Exactly solvable pieces for the mixed-spin (1/2, 5/2) Heisenberg model on a 3/8-depleted face-centred cubic lattice, J = (1, 1, 1/4)

Spins 1/2 (A and B sites) and 5/2 (C sites) sit on an infinite face-centred cubic lattice with 3/8 of its sites removed. Its 3D cell has five sites (A, B1, B2, C1, C2), and B1(0,0,1) is B1 shifted by (0,0,1) cells. Each cell's 16 bonds form three symmetry classes:
class 1, J₁ = 1: A–B1, A–B1(0,0,1), A–B2, A–B2(0,1,0) (making sheets)
class 2, J₂ = 1: B1–C1(0,0,−1), B1–C1(1,0,−1), B1–C2, B1–C2(1,0,0), B2–C1, B2–C1(1,0,0), B2–C2(0,−1,0), B2–C2(1,−1,0) (making sheets)
class 3, J₃ = 1/4: A–C1, A–C1(1,0,0), A–C2, A–C2(1,0,0) (making one-dimensional strands)
H = Σ J Sᵢ·Sⱼ counts each bond once, with ħ = 1. Bound the ground-state energy per site, e.

Decimal bounds are rounded outwards (lower ones down, upper ones up). Gaps and percentages come from the printed numbers.

Let cₖ be the mean of ⟨S·S⟩ over class k. The classes have 4/5, 8/5 and 4/5 bonds per site, so e = (4/5)c₁ + (8/5)c₂ + (1/5)c₃. An operator inequality on a small piece, averaged over its symmetry copies, constrains c₁, c₂ and c₃ in any state. Minimizing e under such constraints gives a lower bound. A piece's sites are numbered as listed, and a sum of spins shares its letter with its quantum number.

Single bonds allow −3/4 ≤ c₁ ≤ 1/4 for spins 1/2 and 1/2 and −7/4 ≤ c₂, c₃ ≤ 5/4 for spins 1/2 and 5/2, so e ≥ −15/4, with the optimum c = (−3/4, −7/4, −7/4).

Stars.
(a) On the four-arm star {A, C1, C2, C1(1,0,0), C2(1,0,0)}, K = S₂+S₃+S₄+S₅ and T = S₁+K give S₁·K = (1/2)T(T+1) − (1/2)K(K+1) − 3/8, with minimum −11/2 at (K, T) = (10, 19/2) (next −5 at (9, 17/2), then −9/2 at (8, 15/2)). Its four bonds of class 3 give 4c₃ ≥ −11/2, which the last optimum's −7 violates.
(b) On the six-arm star {B1, A, A(0,0,−1), C2, C1(0,0,−1), C2(1,0,0), C1(1,0,−1)}, K = S₂+…+S₇ and T = S₁+K give S₁·K = (1/2)T(T+1) − (1/2)K(K+1) − 3/8, with minimum −6 at (K, T) = (11, 21/2) (next −11/2 at (10, 19/2), then −5 at (9, 17/2)). Its bonds 1–2, 1–3 (class 1) and 1–4, 1–5, 1–6, 1–7 (class 2) give 2c₁ + 4c₂ ≥ −6, which the last optimum's −17/2 violates.
By (a) and (b), e = (1/20)(4c₃) + (2/5)(2c₁ + 4c₂) ≥ −11/40 − 12/5 = −107/40, now at c = (−1/4, −11/8, −11/8).

Simplices.
(c) On the triangle {A, B2, C1}, T = S₁+S₂+S₃ gives S₁·S₂ + S₁·S₃ + S₂·S₃ = (1/2)T(T+1) − 41/8, with minimum −13/4 at T = 3/2 (next −3/4 at 5/2, then 11/4 at 7/2). Its bonds 1–2 (class 1), 2–3 (class 2) and 1–3 (class 3) give c₁ + c₂ + c₃ ≥ −13/4, which the last optimum's −3 satisfies.
They gain nothing, as c = (−1/4, −11/8, −11/8) still satisfies the one inequality kept for these pieces.

Complete multipartite pieces.
(d) On the square {A, A(1,0,0), C1(1,0,0), C2(1,0,0)} (opposite corners first), K = S₁+S₂, L = S₃+S₄ and T = K+L give K·L = (1/2)T(T+1) − (1/2)L(L+1) − (1/2)K(K+1), with minimum −6 at (K, L, T) = (1, 5, 4) (next −5 at (1, 4, 3)). Its four bonds of class 3 give 4c₃ ≥ −6, which the last optimum's −11/2 satisfies.
They gain nothing, as c = (−1/4, −11/8, −11/8) still satisfies all 6 inequalities kept for these pieces. The others aren't listed here.

Pieces with weighted inner bonds.
(e) On the 7-site piece {B1, A, C2, C2(1,0,0), A(0,0,−1), C1(0,0,−1), C1(1,0,−1)}, K = S₃+S₄, L = S₂+K, M = S₆+S₇, N = S₅+M, P = L+N and T = S₁+P give 11S₁·P + S₅·M + S₂·K = (11/2)T(T+1) − (11/2)P(P+1) + (1/2)N(N+1) − (1/2)M(M+1) + (1/2)L(L+1) − (1/2)K(K+1) − 39/8, with minimum −61 at (K, L, M, N, P, T) = (5, 9/2, 5, 9/2, 9, 17/2), (5, 9/2, 5, 11/2, 10, 19/2) and (5, 11/2, 5, 11/2, 11, 21/2) (next −56 at (4, 9/2, 5, 9/2, 9, 17/2) and (4, 9/2, 5, 11/2, 10, 19/2)), up to swapping like groups of sites. Its bonds 1–2, 1–5 (class 1), 1–3, 1–4, 1–6, 1–7 (class 2) and 2–3, 2–4, 5–6, 5–7 (class 3), counted with their weights, give 22c₁ + 44c₂ + 4c₃ ≥ −61, which the last optimum's −143/2 violates.
By (a) and (e), e = (3/220)(4c₃) + (2/55)(22c₁ + 44c₂ + 4c₃) ≥ −3/40 − 122/55 = −1009/440, now at c = (89/396, −136/99, −11/8).

Trial states give upper bounds.
Put C1 and C2 down and A, B1 and B2 up in every cell. Then 0 of 4, 8 of 8 and 4 of 4 bonds are antiparallel, so c = (1/4, −5/4, −5/4) and e ≤ −41/20 = −2.05.
On each antiparallel bond, with i up and j down, now apply exp(−2iθ SˣᵢSʸⱼ), and write s = sin θ, u = cos θ. These gates commute, and a partner of spin S shortens a site's mean spin by u^(2S). Summing 2S over a site's partners gives m = 20 (A, B1, B2) and 6 (C1, C2). With g = uᵐ⁻¹, a gated bond's ⟨S·S⟩ is multiplied by gᵢgⱼ + s(gᵢ + gⱼ), and any other's by u^(2S) for each partner that its ends don't share:
  c₁ = (1/4)u²⁰
  c₂ = −(5/4)u²⁴ − (5/4)su⁵ − (5/4)su¹⁹
  c₃ = −(5/4)u²⁴ − (5/4)su⁵ − (5/4)su¹⁹
At s = 0.09, c ≈ (0.23047, −1.34814, −1.34814) and e ≤ −2.2422.

Each row keeps the pieces above it, except in the last column. Gaps run from the exact fractions above to the −2.2422 of the gated state, relative to its magnitude.
pieces added | inequalities kept for these pieces (the strongest for each left side) | e ≥ | gap | e ≥ from these and single bonds
single bonds | 6 | −3.7500 | 67% | −3.7500
stars | 16 | −2.6750 | 19% | −2.6750
simplices | 1 | −2.6750 | 19% | −3.5500
complete multipartite pieces | 6 | −2.6750 | 19% | −2.9000
pieces with weighted inner bonds | 55 | −2.2932 | 2.3% | −2.2945
The last column also rests on:
  2c₁ + 4c₂ ≥ −13/2, from equal weights on the complete bipartite graph of 2 + 3 sites {B1, B2(0,1,0), A, C2, C2(1,0,0)}
  40c₁ + 8c₂ + 40c₃ ≥ −57, from weights 10 (1–2, 1–3, 1–4, 1–5, 1–6, 1–7, 1–8, 1–9) and 1 (2–4, 2–5, 3–4, 3–5, 6–8, 6–9, 7–8, 7–9) on the 9-site piece {A, B1, B2(0,1,0), C2, C2(1,0,0), B2, B1(0,0,1), C1, C1(1,0,0)}
  for simplices, e = (3/5)c₁ + (7/5)c₂ + (1/5)(c₁ + c₂ + c₃) ≥ −9/20 − 49/20 − 13/20 = −71/20
  for complete multipartite pieces, e = (1/20)(4c₃) + (2/5)(2c₁ + 4c₂) ≥ −3/10 − 13/5 = −29/10
  for pieces with weighted inner bonds, e = (1/20)(−c₁) + (13/360)(22c₁ + 44c₂ + 4c₃) + (1/720)(40c₁ + 8c₂ + 40c₃) ≥ −1/80 − 793/360 − 19/240 = −413/180
Of the inequalities kept in all rows together, 71 aren't printed above, as no bound in the table needs them.

So −2.2932 ≤ e ≤ −2.2422. The gated state leaves slack 0.1074 in (a) and 1.3596 in (e). Multiplied by 3/220 and 2/55, that is 3% and 97% of the gap of 0.0510. With e ≤ −2.2422, single bonds and the lettered inequalities force −1.472 ≤ c₂ ≤ −0.854; −1.375 ≤ c₃ ≤ −0.440.